LiH³⁺ at a bond length of 1 in a spheroidal cavity: a lower bound from the local energy, built term by term

An electron moves around two fixed nuclei on the z axis: A, of charge 3, at z = −0.5, and B, of charge 1, at z = 0.5. Its distances are a from A and b from B. A hard wall confines it to a + b ≤ 4. E is the ground-state energy. In atomic units, without the constant Coulomb energy between A and B,
  H = −∇²/2 + V, with V = −3/a − 1/b.
A large variational calculation gives E ≈ −5.50782 (computed). The task is to prove a lower bound without a basis set.

The configurations are |a − b| ≤ 1 ≤ a + b ≤ 4. Let c = (a² + b² − 1)/(2ab), the cosine of the angle between the directions to A and B. The lowest state is unique and has no nodes, so it is a function of a and b. With Δ = ∇²,
  |∇a|² = 1, |∇b|² = 1, ∇a·∇b = c, Δa = 2/a, Δb = 2/b.

The local energy of φ = exp(−S) is
  W = Hφ/φ = V + ΔS/2 − |∇S|²/2.
For any state ψ of this form, integration by parts gives ⟨ψ|H − W|ψ⟩ = ∫|∇ψ − ψ∇φ/φ|²/2 ≥ 0, so E ≥ inf W (Barta's inequality). Here S must be finite inside the region. It may have cusps, but no kink across a surface, which would add a delta function to W. W is concave in the coefficients of S, so optimizing them is a convex problem with one constraint for each configuration, and only a few constraints are active. Adding a multiple of f to S changes W at the rate Δf/2 − ∇S·∇f. It can raise the best bound by at most its coefficient times the sum of these rates, weighted by the active constraints' Lagrange multipliers. Limits are for ε → 0⁺. Where W diverges, the constraint is that its leading coefficient is not negative, and the rates are those of that coefficient. The rates use the printed coefficients. Multipliers and optimized values are only computed. The multipliers add up to 1, apart from those where W diverges, and negligible ones are left out. “Proved” means that W ≥ the bound, with its denominators cleared, was verified rigorously for all configurations by Bernstein subdivision. Proved bounds are rounded down, and the gaps and their percentages come from the bounds and E as printed.

Start with S = αa + βb + γ ln(4 − a − b), for which
  W = (α − 3)/a + (β − 1)/b − γ/(a(4 − a − b)) − γ/(b(4 − a − b)) − γ/(4 − a − b)² − γc/(4 − a − b)² − (α − γ/(4 − a − b))²/2 − (β − γ/(4 − a − b))²/2 − c(α − γ/(4 − a − b))(β − γ/(4 − a − b)).
With γ = 0, β = 1 and α = 3, E ≥ −8 is proved, which leaves a gap of 2.5 to the computed E.
At the optimum, the active constraints are:
  (1) a = 1, b = 2 (on the axis, on the side of A): multiplier 1
  (2) a = 1.5 − ε, b = 2.5 − ε (at the wall, on the axis, on the side of A): ε²W → −γ²/2 − γ/2, multiplier 4.7
  (3) a = 1 + ε, b = ε (at B): εW → β − γ/3 − 1, multiplier 3.5
  (4) a = ε, b = 1 + ε (at A): εW → α − γ/3 − 3, multiplier 3
Constraint (1) lies on a = b − 1, where
  W = (β − 1)/b − γ/(b(5 − 2b)) − γ/((5 − 2b)(b − 1)) − 2γ/(5 − 2b)² + (α − 3)/(b − 1) − (α + β − 2γ/(5 − 2b))²/2.

Each new term comes from a scan of simple ones, with constants sized from the variational wave function. Every candidate in turn is added, with all the coefficients roughly optimized, and one is picked by how much of the gap it closes, with a penalty for a long Δf. The other candidates shown are sampled afterwards, favouring those that gain, but leaving out any that beat it or nearly tie. Pairs of the candidates shown are tried too, though some may be skipped. A pair is kept only if it looks clearly better than those tried that include the term picked and have no tiny coefficient. The search also tries dropping a term that it added earlier, or changing any constant in it. These tries are reported only when they are adopted.

Round 1. About 50 candidates are tried for a term δf, including these:
  f = ln(1 + (a − b)²), Δf = 4(a − b)/(a(1 + (a − b)²)) − 4(a − b)/(b(1 + (a − b)²)) + 4(1 − c)/(1 + (a − b)²) + 8(a − b)²(c − 1)/(1 + (a − b)²)².
  f = (a − b)²/(1 + (a − b)²), Δf = 2(1 + 2a − 2b − a² + 2ab − b²)(1 − 2a + 2b − a² + 2ab − b²)/(ab(1 + a² − 2ab + b²)³).
  f = a²/(0.5 + a), Δf = 6/(0.5 + a) − 6a/(0.5 + a)² + 2a²/(0.5 + a)³.
  f = a²/(2 + a), Δf = 6/(2 + a) − 6a/(2 + a)² + 2a²/(2 + a)³.
With all the coefficients optimized again:
  f | rates at (1), (2), (3), (4) | weighted sum | best δ | bound
  ln(1 + (a − b)²) | −0.5, 0, −1, −1 | −7 | −0.41 | −5.73
  (a − b)²/(1 + (a − b)²) | −0.25, 0, −0.5, −0.5 | −3.5 | −0.63 | −6.19
  a²/(0.5 + a) | −2.6, 0, 0, 0 | −2.6 | no gain (meaning under about 1% of what is left to gain)
  a²/(2 + a) | −1.5, 0, 0, 0 | −1.5 | no gain
Keep ln(1 + (a − b)²), so that S = αa + βb + γ ln(4 − a − b) + δ ln(1 + (a − b)²).
With δ = −0.41, γ = −0.12, β = 0.57 and α = 2.56, E ≥ −5.75 is proved, which leaves a gap of 0.24.
At the optimum, the active constraints are:
  (1) a = 0.5, b = 0.8 (on the side of A): multiplier 0.6
  (2) a = 0.16, b = 1.16 (on the axis, on the side of A): multiplier 0.27
  (3) a = 2.1, b = 1.1 (on the axis, on the side of B): multiplier 0.09
  (4) a = 1.15, b = 0.15 (on the axis, on the side of B): multiplier 0.04
Constraint (3) lies on a = 1 + b, where
  W = (β − δ − 1)/b + (α + δ − 3)/(1 + b) − γ/((1 + b)(3 − 2b)) − γ/(b(3 − 2b)) − 2γ/(3 − 2b)² − (α + β − 2γ/(3 − 2b))²/2.

Round 2. About 45 candidates are tried for a term ηf, including these:
  f = b², Δf = 6.
  f = (a − b)⁵, Δf = 10(a − b)⁴/a − 10(a − b)⁴/b + 40(1 − c)(a − b)³.
  f = ln(3 + b²), Δf = 6/(3 + b²) − 4b²/(3 + b²)².
  f = (a − b)⁴, Δf = 8(a − b)³/a − 8(a − b)³/b + 24(1 − c)(a − b)².
With all the coefficients optimized again:
  f | rates at (1), (2), (3), (4) | weighted sum | best η | bound
  b² | 3.0, −4.5, −4.5, 2.0 | 0.26 | no gain
  (a − b)⁵ | −0.70, 27, −2.2, −29 | 5.5 | 0.014 | −5.671
  ln(3 + b²) | 0.728, −1.17, −1.22, 0.668 | 0.038 | no gain
  (a − b)⁴ | 1.4, −22, −1.7, −23 | −6.2 | −0.019 | −5.638
Keep (a − b)⁴, so that S = αa + βb + γ ln(4 − a − b) + δ ln(1 + (a − b)²) + η(a − b)⁴.
With η = −0.02, δ = −0.351, γ = −0.13, β = 0.54 and α = 2.547, E ≥ −5.641 is proved, which leaves a gap of 0.13.
At the optimum, the active constraints are:
  (1) a = 0.444, b = 0.87 (on the side of A): multiplier 0.43
  (2) a = 0.223, b = 1.091 (on the side of A): multiplier 0.43
  (3) a = 1.4, b = 1.8 (on the side of A): multiplier 0.1
  (4) a = 1.16, b = 0.16 (on the axis, on the side of B): multiplier 0.04

Round 3. About 45 candidates are tried for a term ζf, including these:
  f = (a − b)³, Δf = −6a²/b + 30a + 6b²/a − 30b − 12ac + 12bc.
  f = b².
  f = ln(0.2 + (a − b)²), Δf = 4(a − b)/(a(0.2 + (a − b)²)) − 4(a − b)/(b(0.2 + (a − b)²)) + 4(1 − c)/(0.2 + (a − b)²) + 8(a − b)²(c − 1)/(0.2 + (a − b)²)².
  f = ln(3 + b²).
With all the coefficients optimized again:
  f | rates at (1), (2), (3), (4) | weighted sum | best ζ | bound
  (a − b)³ | −3.6, 2.2, −0.52, −16 | −1.3 | −0.064 | −5.582
  b² | 2.7, −0.64, −7.5, 2.0 | 0.22 | no gain
  ln(0.2 + (a − b)²) | 3.8, −4.5, 0.68, −9.0 | −0.59 | −0.011 | −5.635
  ln(3 + b²) | 0.618, −0.287, −1.37, 0.649 | 0.031 | no gain
Keep (a − b)³, so that S = αa + βb + γ ln(4 − a − b) + δ ln(1 + (a − b)²) + η(a − b)⁴ + ζ(a − b)³.
With ζ = −0.064, η = −0.057, δ = −0.23, γ = −0.13, β = 0.338 and α = 2.73, E ≥ −5.586 is proved, which leaves a gap of 0.078.
At the optimum, the active constraints are:
  (1) a = 0.233, b = 1.084 (on the side of A): multiplier 0.53
  (2) a = 0.59, b = 0.73 (on the side of A): multiplier 0.36
  (3) a = 1.21, b = 2.06 (on the side of A): multiplier 0.09
  (4) a = 1.14, b = 0.18 (on the side of B): multiplier 0.02

Round 4. Try other constants in the term ln(1 + (a − b)²), written as ln((a − b)² + k):
  k = 0.2: −5.722
  k = 0.5: −5.627
  k = 3: −5.554
  k = 5: −5.550
Keep k = 5, so that S = αa + βb + γ ln(4 − a − b) + δ ln(5 + (a − b)²) + η(a − b)⁴ + ζ(a − b)³.
With ζ = −0.074, η = −0.032, δ = −0.96, γ = −0.14, β = 0.298 and α = 2.745, E ≥ −5.551 is proved, which leaves a gap of 0.043.
At the optimum, the active constraints are:
  (1) a = 0.23, b = 1.087 (on the side of A): multiplier 0.52
  (2) a = 0.56, b = 0.76 (on the side of A): multiplier 0.37
  (3) a = 1.5, b = 1.7 (on the side of A): multiplier 0.1
  (4) a = 1.15, b = 0.2 (on the side of B): multiplier 0.01

Round 5. About 40 candidates are tried for a term κf, including these:
  f = b²/(3 + b), Δf = 6/(3 + b) − 6b/(3 + b)² + 2b²/(3 + b)³.
  f = 1/(a² + b²), Δf = −4(2 − a² − b²)/(a² + b²)³.
  f = a²/(0.5 + a).
  f = a/(a + b), Δf = 2/(a(a + b)) − 2(2 + c)/(a + b)² − 2a/(b(a + b)²) + 4a(1 + c)/(a + b)³.
  f = (a − b)²/(1 + (a − b)²).
  f = ln(0.3 + a²), Δf = 6/(0.3 + a²) − 4a²/(0.3 + a²)².
With all the coefficients optimized again:
  f | rates at (1), (2), (3), (4) | weighted sum | best κ | bound
  b²/(3 + b) | −0.160, 0.678, −1.24, 0.555 | 0.049 | 0.065 | −5.549
  1/(a² + b²) | 2.3, 0.70, 0.79, 3.7 | 1.6 | 0.0030 | −5.547
  a²/(0.5 + a) | 1.3, −0.60, −2.5, −1.8 | 0.19 | 0.036 | −5.545
  a/(a + b) | 0.33, −0.98, −0.12, −1.0 | −0.21 | −0.030 | −5.547
  (a − b)²/(1 + (a − b)²) | −1.3, 2.7, 0.45, −2.4 | 0.34 | 0.018 | −5.546
  ln(0.3 + a²) | 3.6, −1.9, −3.4, −3.3 | 0.80 | 0.013 | −5.542
Keep ln(0.3 + a²), so that S = αa + βb + γ ln(4 − a − b) + δ ln(5 + (a − b)²) + η(a − b)⁴ + ζ(a − b)³ + κ ln(0.3 + a²).
With κ = 0.013, ζ = −0.074, η = −0.035, δ = −0.94, γ = −0.13, β = 0.305 and α = 2.728, E ≥ −5.544 is proved, which leaves a gap of 0.036.
At the optimum, the active constraints are:
  (1) a = 0.62, b = 0.81 (on the side of A): multiplier 0.41
  (2) a = 0.298, b = 1.08 (on the side of A): multiplier 0.39
  (3) a = 0.097, b = 1.016 (on the side of A): multiplier 0.09
  (4) a = 1.18, b = 2.06 (on the side of A): multiplier 0.09
  (5) a = 1.12, b = 0.25 (on the side of B): multiplier 0.02

Round 6. About 40 candidates are tried for a term νf, including these:
  f = ln(1 + a²), Δf = 6/(1 + a²) − 4a²/(1 + a²)².
  f = a/(1 + b), Δf = 2/(a(1 + b)) − 2a/(b(1 + b)²) − 2c/(1 + b)² + 2a/(1 + b)³.
  f = ab/(0.5 + ab), Δf = −2(1 − 3a² − 2ab − 3b² + 2a³b + 2ab³)/(ab(1 + 2ab)³).
  f = 1/(a² + b²).
  f = ab/(2 + ab), Δf = −2(2 − 6a² − ab − 6b² + a³b + ab³)/(ab(2 + ab)³).
With all the coefficients optimized again:
  f | rates at (1), (2), (3), (4), (5) | weighted sum | best ν | bound
  ln(1 + a²) | −0.81, 0.93, 2.4, −2.6, −1.9 | −0.025 | no gain
  a/(1 + b) | −0.763, 0.115, 3.57, −0.540, −2.59 | −0.047 | −0.037 | −5.541
  ab/(0.5 + ab) | −0.772, −0.919, 8.13, −0.642, 0.0416 | −0.00018 | no gain
  1/(a² + b²) | 2.2, 2.2, 0.28, 0.71, 3.6 | 1.9 | 0.0039 | −5.535
  ab/(2 + ab) | −0.29, −0.020, 3.2, −1.0, 0.55 | 0.082 | 0.15 | −5.533
Keep ab/(2 + ab), so that S = αa + βb + γ ln(4 − a − b) + δ ln(5 + (a − b)²) + η(a − b)⁴ + ζ(a − b)³ + κ ln(0.3 + a²) + νab/(2 + ab).
With ν = 0.15, κ = 0.01, ζ = −0.073, η = −0.03, δ = −0.9, γ = −0.154, β = 0.262 and α = 2.6782, E ≥ −5.534 is proved, which leaves a gap of 0.026.

So far, S = 2.6782a + 0.262b − 0.154 ln(4 − a − b) − 0.9 ln(5 + (a − b)²) − 0.03(a − b)⁴ − 0.073(a − b)³ + 0.01 ln(0.3 + a²) + 0.15ab/(2 + ab)
gives E ≥ −5.534. The gap is 1.1% of the first one. Optimized, all the terms give −5.533, and leaving out one that was added earlier would give:
  without ln(5 + (a − b)²): −5.87
  without (a − b)⁴: −5.599
  without (a − b)³: −5.662
  without ln(0.3 + a²): −5.542

The search went further. Those steps are left out, as each gained little or was not proved, but they did lead to a better bound. The best one proved is E ≥ −5.53, which leaves a gap of 0.022, and comes from
  S = 2.6864a + 0.2574b − 0.153 ln(4 − a − b) − 0.872 ln(5 + (a − b)²) − 0.0365(a − b)⁴ − 0.075(a − b)³ + 0.01 ln(0.3 + a²) + 0.14ab/(2 + ab) + 0.003(a − b)⁶.